Ground-state conditions on ⟨X⟩ for the transverse-field Ising ferromagnet on the bond-decorated CdSO₄ net, J = (−1, −1), h = 1.2

Spins 1/2 with Pauli matrices X, Y, Z sit on the infinite CdSO₄ net with an extra site on every bond. Its 3D cell has six sites (A1, A2, B1, B2, C1, C2), and B1(−1,0,0) is B1 shifted by (−1,0,0) cells. Each cell's eight bonds form two symmetry classes:
class 1, J₁ = −1: A1–B1, A1–B1(−1,0,0), A2–B2, A2–B2(0,1,0) (making chains)
class 2, J₂ = −1: A1–C1, A1–C2, A2–C1, A2–C2(0,0,−1) (making chains)
H = Σ J ZᵢZⱼ − h Σ Xᵢ counts each bond once, with h = 1.2. Bound x(B), the mean of ⟨X⟩ over the B sites, from both sides, for every periodic state that has the least energy per site, e.

Bounds and ranges are rounded outwards (lower ends down, upper ends up). Widths and percentages come from the printed numbers.

Let z₁, z₂ be the means of ⟨ZZ⟩ over each class and x(A), x(B), x(C) those of ⟨X⟩ over each letter's sites. Then e = −(2/3)z₁ − (2/3)z₂ − 0.4 x(A) − 0.4 x(B) − 0.4 x(C). A ground state is stationary, ⟨[H, O]⟩ = 0 for any local O. It is also stable, ⟨P†[H, P]⟩ ≥ 0, as no local operator P can lower its energy (Bratteli–Kishimoto–Robinson). Both conditions are linear in the state, so they survive averaging over symmetries.

Call B1 site 0 and its neighbours A1, A1(1,0,0) sites 1 to 2. Then
  [H, Z₀]/2i = 1.2 Y₀
  [H, Y₀]/2i = −1.2 Z₀ + X₀Z₁ + X₀Z₂
For P = aZ₀ + ibY₀, stability reads a²(1.2 x(B)) + 2ab(1.2) + b²(1.2 x(B) + 2z₁) ≥ 0 for all real a and b. So x(B) > 0 and, since |⟨ZZ⟩| ≤ 1, the determinant gives 1.2 x(B)² + 2x(B) ≥ 1.2. That alone proves x(B) ≥ 0.468.
Stationarity of Y₀Z₁, with equivalent strings merged, is
  x(B) + 1.2 ⟨Y₀Y₁⟩ − 1.2 z₁ + ⟨X₀Z₁Z₂⟩ = 0.

Any state bounds e from above. These repeat a unit along the given cell vectors, perhaps with commuting or disjoint gates on top, so that interval arithmetic can evaluate them on the infinite lattice.
optimized unit | repeated by | e ≤
six unentangled spins | (1,0,0) (0,1,0) (0,0,1) | −1.6233
six spins with 8 commuting gates exp(−iθSᶻSᶻ), one a bond, in local axes | (1,0,0) (0,1,0) (0,0,1) | −1.6291
one 12-site cluster | (1,1,0) (1,0,−1) (1,−1,0) | −1.6274
one 12-site cluster joined by three 4-site gates | (1,1,0) (1,0,−1) (1,−1,0) | −1.6298

The matrix ⟨P†Q⟩ over any list of operators is positive semidefinite in every state. A ground state averaged over symmetries keeps its energy, so entries can be equated under translations and 16 point operations, and many vanish or coincide by spin symmetries and time reversal. Optimizing over the remaining entries, or moments, is a semidefinite program, whose dual certificate is verified in interval arithmetic. Lists are centred on A1, B1 and C1, with 1 included, and reach is the sum of an operator's sites' distances from the centre, in bonds. This positivity uses X, Y, Z to reach 3 (63+45+45); H's own bond strings to reach 3 (8+8+8); other Pauli strings on bonds to reach 3 (64+64+64); products of spins two steps apart to reach 2 (90+63+63). Stability uses X, Y, Z to reach 2 (27+27+27); bond strings to reach 1 (36+18+18). The equations come from those short products O of two listed operators whose commutator needs no new moment. Each row minimizes and maximizes x(B), and also e where no trial energy is assumed.
row | constraints | moments | equations | x(B) | width, of the possible 2 | e | seconds for x(B)
1 | positivity, and e at most the unentangled state's | 1440 | 0 | 0.414 to 0.703 | 14% | ≥ −1.6341 | 4
2 | positivity, and e at most the best trial state's | 1440 | 0 | 0.473 to 0.654 | 9.1% | ≥ −1.6341 | 4
3 | positivity and stationarity, with no trial state | 1440 | 111 | −0.976 to 0.976 | 98% | −1.6335 to 1.6335 | 4
4 | row 3, and stability for P on one site | 1440 | 111 | 0.537 to 0.933 | 20% | −1.6335 to −1.2449 | 6
5 | row 3, and stability for sums of one-site operators | 1440 | 111 | 0.541 to 0.914 | 19% | −1.6335 to −1.3215 | 6
6 | row 5, with bond strings in those sums | 1440 | 111 | 0.555 to 0.870 | 16% | −1.6335 to −1.4445 | 7
7 | row 6 without stationarity | 1440 | 0 | 0.552 to 0.889 | 17% | −1.6340 to −1.4315 | 5
8 | row 6, and e at most the best trial state's | 1440 | 111 | 0.555 to 0.582 | 1.4% | ≥ −1.6335 | 6
9 | row 8 with longer lists | 3466 | 309 | 0.555 to 0.571 | 0.80% | ≥ −1.6317 | 59

Row 9 takes X, Y, Z to reach 4 (99+99+99); H's own bond strings to reach 5 (20+14+14); three-spin products to reach 2 (162+27+27) for positivity and X, Y, Z to reach 3 (63+45+45) for stability. The trial energy alone (row 2) leaves a window of 0.181, stability and stationarity alone (row 6) leave 0.315, and together (row 8) they leave 0.027. With no wavefunction at all, the conditions prove e ≤ −1.4445, which is weaker than even the unentangled state.

The rows' certificates aren't printed. Row 9 gives the best lower bound on e, and a trial state the best upper one. So −1.6317 ≤ e ≤ −1.6298. Quantum Monte Carlo on 1536 sites at temperature 1/10 gives an uncertified −1.6297 ± 0.0002, which is 0.0001 above the upper bound, but within its error of it.
The result is 0.555 ≤ x(B) ≤ 0.571, from row 9. The unentangled state has 0.537, which is ruled out, and the best trial state has 0.556. Row 8 also bounds other symmetry-averaged means:
mean | proved range
z₁ | 0.751 to 0.780
z₂ | 0.751 to 0.780
x(A) | 0.366 to 0.402
ZZ on A1–A2 (2 steps apart) | 0.808 to 0.856
ZZ on A1–A1(1,0,0) (2 steps apart) | 0.808 to 0.856
ZZ on A1–B2 (3 steps apart) | 0.719 to 0.768

At other fields, row 6 needs no trial state to give:
h | x(B) | e | width of e's range, relative to its lower end
0.45 | 0.221 to 0.912 | −1.3755 to −0.8132 | 41%
0.7 | 0.338 to 0.878 | −1.4351 to −1.0184 | 29%
0.95 | 0.449 to 0.865 | −1.5208 to −1.2287 | 19%
1.45 | 0.657 to 0.888 | −1.7742 to −1.6655 | 6.1%
1.7 | 0.758 to 0.909 | −1.9443 to −1.8910 | 2.7%
2.2 | 0.916 to 0.943 | −2.3628 to −2.3536 | 0.39%